Building the Kantorovich potential of four atoms on 12 sites of a simple cubic lattice

A finite lattice model has four atoms, at most one per site. The sites are A (0,0,0), B (2,1,0), C (3,1,0), D (0,0,1), E (1,0,1), F (2,0,1), G (0,1,1), H (1,1,1), J (2,1,1), K (3,1,1), L (0,2,1), M (2,0,2). The soft-core pair energy 100/(1 + r⁶/27) is rounded to w = 96, 77, 50, 30, 18, 11, 5, 4, 3, 2 at squared distances r² = 1, 2, 3, 4, 5, 6, 8, 9, 10, 11. The mean occupations are ρ = A 0.5, B 0.1, C 0.3, D 0.2, E 0.5, F 0.3, G 0.3, H 0.5, J 0.3, K 0.1, L 0.4, M 0.5. A plan is a mixture of configurations (lists of occupied sites) with these means, and V is the least mean repulsion of any plan. No quantum state with these occupations has less.

The pair energies are
   B  C  D  E  F  G  H  J  K  L  M
A 18  3 96 77 18 77 50 11  2 18  5
B    96 11 50 77 18 77 96 77 11 18
C        2 11 50  3 18 77 96  2 11
D          96 30 96 77 18  3 30 18
E             96 77 96 77 18 18 77
F                18 77 96 77  5 96
G                   96 30  4 96 11
H                      96 30 77 50
J                         96 18 77
K                             3 50
L                                4

Given any potential u on the sites, call a configuration's repulsion minus its sum of u its net energy. If c is the lowest of the 495 net energies, averaging gives V ≥ c + Σ u_i ρ_i. Start from the Hartree potential Σ_{j≠i} w_ij ρ_j, rounded: u = A 127, B 182, C 81, D 201, E 237, F 216, G 206, H 241, J 221, K 141, L 102, M 137. The lowest is DFGJ, with c = 288 − 201 − 216 − 206 − 221 = −556, so V ≥ −556 + 701.5 = 145.5.

If every lowest configuration has at most k atoms in a set S, but ρ(S) > k, raising u on S by δ gains δ(ρ(S) − k), until a fuller configuration ties. Each step scans many sets for an S with a large gain. It lists the configurations that are lowest, then one that ties with them soonest and its present net energy.
1. S = ACEH has ρ = 1.8 but gets none from DFGJ. EGHK has 2 there, at 321 − 237 − 206 − 241 − 141 = −504, so δ = 52/2 = 26. Now u = (153, 182, 107, 201, 263, 216, 206, 267, 221, 141, 102, 137), c = −556, V ≥ 192.3.
2. S = CEJLM has ρ = 2 but gets 1 from DFGJ, EGHK. DEJL has 3 there, at 257 − 201 − 263 − 221 − 102 = −530, so δ = 26/2 = 13. Now u = (153, 182, 120, 201, 276, 216, 206, 267, 234, 141, 115, 150), c = −569, V ≥ 205.3.
3. S = ADEFGHLM has ρ = 3.2 but gets 3 from DEJL, DFGJ, DFJL, EGHK. DEFL has 4 there, at 275 − 201 − 276 − 216 − 115 = −533, so δ = 36. Now u = (189, 182, 120, 237, 312, 252, 242, 303, 234, 141, 151, 186), c = −677, V ≥ 212.5.
4. S = AGHJLM has ρ = 2.5 but gets at most 2 from DEFL, DEJL, DFGJ, DFJL, EGHK. AEJL has 3 there, at 219 − 189 − 312 − 234 − 151 = −667, so δ = 10. Now u = (199, 182, 120, 237, 312, 252, 252, 313, 244, 141, 161, 196), c = −697, V ≥ 217.5.
5. S = ADEFHM has ρ = 2.5 but gets 2 from AEJL, AFGJ, DEJL, DFGJ, DFJL, EGHK. AEFL has 3 there, at 232 − 199 − 312 − 252 − 161 = −692, so δ = 5. Now u = (204, 182, 120, 242, 317, 257, 252, 318, 244, 141, 161, 201), c = −707, V ≥ 220.
6. S = EFHJM has ρ = 2.1 but gets 2 from AEFL, AEHK, AEJL, AFGJ, DEJL, DFGJ, DFJL, EGHK. CEHM has 3 there, at 263 − 120 − 317 − 318 − 201 = −693, so δ = 14. Now u = (204, 182, 120, 242, 331, 271, 252, 332, 258, 141, 161, 215), c = −735, V ≥ 221.4.
7. S = GLM has ρ = 1.2 but gets at most 1 from AEFL, AEHK, AEJL, AFGJ, CEHM, DEJL, DFGJ, DFJL, EGHK. CGHM has 2 there, at 189 − 120 − 252 − 332 − 215 = −730, so δ = 5. Now u = (204, 182, 120, 242, 331, 271, 257, 332, 258, 141, 166, 220), c = −740, V ≥ 222.4.
8. S = ABDKM has ρ = 1.4 but gets 1 from AEFL, AEJL, AFGJ, CEHM, CGHM, DEJL, DFGJ, DFJL, EGHK. ACHM has 2 there, at 137 − 204 − 120 − 332 − 220 = −739, so δ = 1. Now u = (205, 183, 120, 243, 331, 271, 257, 332, 258, 142, 166, 221), c = −741, V ≥ 222.8.

No set is short now, yet the lowest configurations still can't be mixed into ρ. Maximizing over all potentials at once, a linear program, gives u = (207, 174, 113, 245, 331, 271, 259, 330, 258, 152, 174, 238), c = −751 and V ≥ 223.5. Its lowest configurations do yield a plan, which attains that bound:
probability | configuration | repulsion | sum of u
0.3 | ACHM | 3 + 50 + 5 + 18 + 11 + 50 = 137 | 888
0.2 | DFJL | 30 + 18 + 30 + 96 + 5 + 18 = 197 | 948
0.1 | AEFL | 77 + 18 + 18 + 96 + 18 + 5 = 232 | 983
0.1 | AEJL | 77 + 11 + 18 + 77 + 18 + 18 = 219 | 970
0.1 | BEGM | 50 + 18 + 18 + 77 + 77 + 11 = 251 | 1002
0.1 | EGHK | 77 + 96 + 18 + 96 + 4 + 30 = 321 | 1072
0.1 | EGHM | 77 + 96 + 77 + 96 + 11 + 50 = 407 | 1158
Hence V = 0.3·137 + 0.2·197 + 0.1·232 + 0.1·219 + 0.1·251 + 0.1·321 + 0.1·407 = 223.5, which is 127.05 below the mean field, Σ_{i<j} w_ij ρ_i ρ_j = 350.55. Relative to that 127.05, the gap was 61% initially, 14% after step 2, 4.7% after step 4, 1.7% after step 6 and 0.55% after step 8.